Borromean windows of AAABB and its parts, in soft-core wells

Particles move in the three-dimensional continuum at zero total momentum, with H = Σkᵢpᵢ² + gΣxᵢⱼ v(rᵢⱼ), p = −i∇ and v(r) = 1.5 exp(−(r/0.7)²) − exp(−r²). Here k = ħ²/2m is 1 for A and 1/2 for B, and x is 0 for AA, 1 for AB and 0.53 for BB. Like particles are bosons. For AAB, ABB, AAAB, AABB and AAABB, numbered as written, bound the critical g above which H has negative spectrum. Which can be bound while none of their parts is?

Bounds are rounded outwards (lower ones down, upper ones up), which can only narrow a proved window. The table's ratios come from the printed bounds, and are also rounded outwards.

Counting nodes at zero energy shows that p² + gv first binds at g₀ ∈ [7.2314, 7.2315]. So a pair binds at g₀(kᵢ + kⱼ)/x, which is in [10.847, 10.848] for AB and [13.644, 13.645] for BB.
If the kinetic energy T is at least Σaᵢⱼpᵢⱼ², with each pᵢⱼ conjugate to rᵢⱼ, then H ≥ 0 for g ≤ g₀ min(a/x). The naive shares (kᵢ + kⱼ)/(number of bodies − 1) drop each pair's overall motion, and Hall and Post's (kᵢ + kⱼ)(mᵢ + mⱼ)/Σm do not. Better still, take a simplex with squared edges Dᵢⱼ, put (Dⱼₗ − Dᵢₗ)/2Dᵢⱼ of each spectator's pₗ into pᵢⱼ, match T whenever pᵢ = −pⱼ and the rest vanish, and tune D until a is nearly proportional to x. Shares and their equations are exact rationals, used unrounded, and decimals of a/x are rounded down. In the other direction, a trial state has negative energy above g = ⟨T⟩/⟨−Σxv⟩.

AAB. For AB, the naive a/x = 3/4 gives 5.423, and Hall and Post's 9/8 gives 8.135. Edges D₁₂ = 43 and D₁₃ = 26 give p₁₂ = (p₁ − p₂)/2 and p₁₃ = (p₁ − p₃)/2 − (17/52)p₂. Matching needs
a₁₂ + 1.3676 a₁₃ ≈ 2
(1/4) a₁₂ + 1.0300 a₁₃ ≈ 1.5
so T ≈ 0.01236 p₁₂² + 1.453 (p₁₃² + p₂₃²). Now a/x ≥ 1.453, and nothing binds up to 10.507.

ABB. For AB and BB, the naive a/x = (3/4, 0.9433) gives 5.423, and Hall and Post's (9/10, 1.509) gives 6.508. Edges D₁₂ = 12 and D₂₃ = 11 give p₁₂ = (p₁ − p₂)/2 − (1/24)p₃ and p₂₃ = (p₂ − p₃)/2. Matching needs
(745/576) a₁₂ + (1/4) a₂₃ = 3/2
(121/288) a₁₂ + a₂₃ = 1
so T = (1440/1369) (p₁₂² + p₁₃²) + (764/1369) p₂₃². Now a/x ≥ (1.051, 1.052), and nothing binds up to 7.600.

AAAB. For AB, the naive a/x = 1/2 gives 3.615, and Hall and Post's 9/10 gives 6.508. Edges D₁₂ = 67 and D₁₄ = 40 give p₁₂ = (p₁ − p₂)/2 and p₁₄ = (p₁ − p₄)/2 − (27/80)(p₂ + p₃). Matching needs
(3/2) a₁₂ + 1.4028 a₁₄ ≈ 2
(1/2) a₁₂ + 1.0528 a₁₄ ≈ 1.5
so T ≈ 0.001602 (p₁₂² + p₁₃² + p₂₃²) + 1.424 (p₁₄² + p₂₄² + p₃₄²). Now a/x ≥ 1.423, and nothing binds up to 10.290.

AABB. For AB and BB, the naive a/x = (1/2, 0.6289) gives 3.615, and Hall and Post's (3/4, 1.257) gives 5.423. Edges D₁₂ = 101, D₁₃ = 69 and D₃₄ = 51 give p₁₂ = (p₁ − p₂)/2, p₁₃ = (p₁ − p₃)/2 − (16/69)p₂ − (3/23)p₄ and p₃₄ = (p₃ − p₄)/2. Matching needs
a₁₂ + 2.1426 a₁₃ ≈ 2
(1/4) a₁₂ + 1.4796 a₁₃ + (1/4) a₃₄ ≈ 1.5
0.5463 a₁₃ + a₃₄ ≈ 1
so T ≈ 0.009690 p₁₂² + 0.9289 (p₁₃² + p₁₄² + p₂₃² + p₂₄²) + 0.4925 p₃₄². Now a/x ≥ (0.9289, 0.9292), and nothing binds up to 6.717.

AAABB. For AB and BB, the naive a/x = (3/8, 0.4716) gives 2.711, and Hall and Post's (9/14, 1.078) gives 4.648. Edges D₁₂ = 97, D₁₄ = 64 and D₄₅ = 41 give p₁₂ = (p₁ − p₂)/2, p₁₄ = (p₁ − p₄)/2 − (33/128)(p₂ + p₃) − (23/128)p₅ and p₄₅ = (p₄ − p₅)/2. Matching needs
(3/2) a₁₂ + 2.2971 a₁₄ ≈ 2
(1/2) a₁₂ + 1.5915 a₁₄ + (1/4) a₄₅ ≈ 1.5
0.6156 a₁₄ + a₄₅ ≈ 1
so T ≈ 0.003755 (p₁₂² + p₁₃² + p₂₃²) + 0.8682 (p₁₄² + p₁₅² + p₂₄² + p₂₅² + p₃₄² + p₃₅²) + 0.4655 p₄₅². Now a/x ≥ (0.8682, 0.8783), and nothing binds up to 6.278.

Sums of correlated Gaussians (their number and time in brackets) give upper bounds. A cluster also has negative spectrum once any part of it does, which gives the better upper bound 10.848 for AAB (from AB) and 10.848 for AAAB (from AB). The last column is the critical g relative to the g at which one of the cluster's pairs first binds, so it is at most 1.
cluster | critical g ≥ | ≤, small basis | ≤, large basis | ratio
AAB | 10.507 | 10.876 (8, 0.1 s) | 10.855 (32, 1 s) | [0.968, 1.000]
ABB | 7.600 | 9.182 (8, 0.1 s) | 9.076 (32, 0.8 s) | [0.700, 0.837]
AAAB | 10.290 | 11.061 (6, 0.1 s) | 10.867 (28, 2.6 s) | [0.948, 1.000]
AABB | 6.717 | 8.344 (10, 0.3 s) | 8.272 (48, 6.0 s) | [0.619, 0.763]
AAABB | 6.278 | 8.086 (6, 0.6 s) | 7.825 (28, 13 s) | [0.578, 0.722]
For AAB no window below the pair's 10.847 is proved. ABB is bound with no bound part for 9.076 < g ≤ 10.847. For AAAB no window below the pair's 10.847 is proved. AABB has negative spectrum before any pair does, but ABB is only excluded up to 7.600, so which of them binds first is undecided. AAABB has negative spectrum before any pair does, but AABB is only excluded up to 6.717, so which of them binds first is undecided.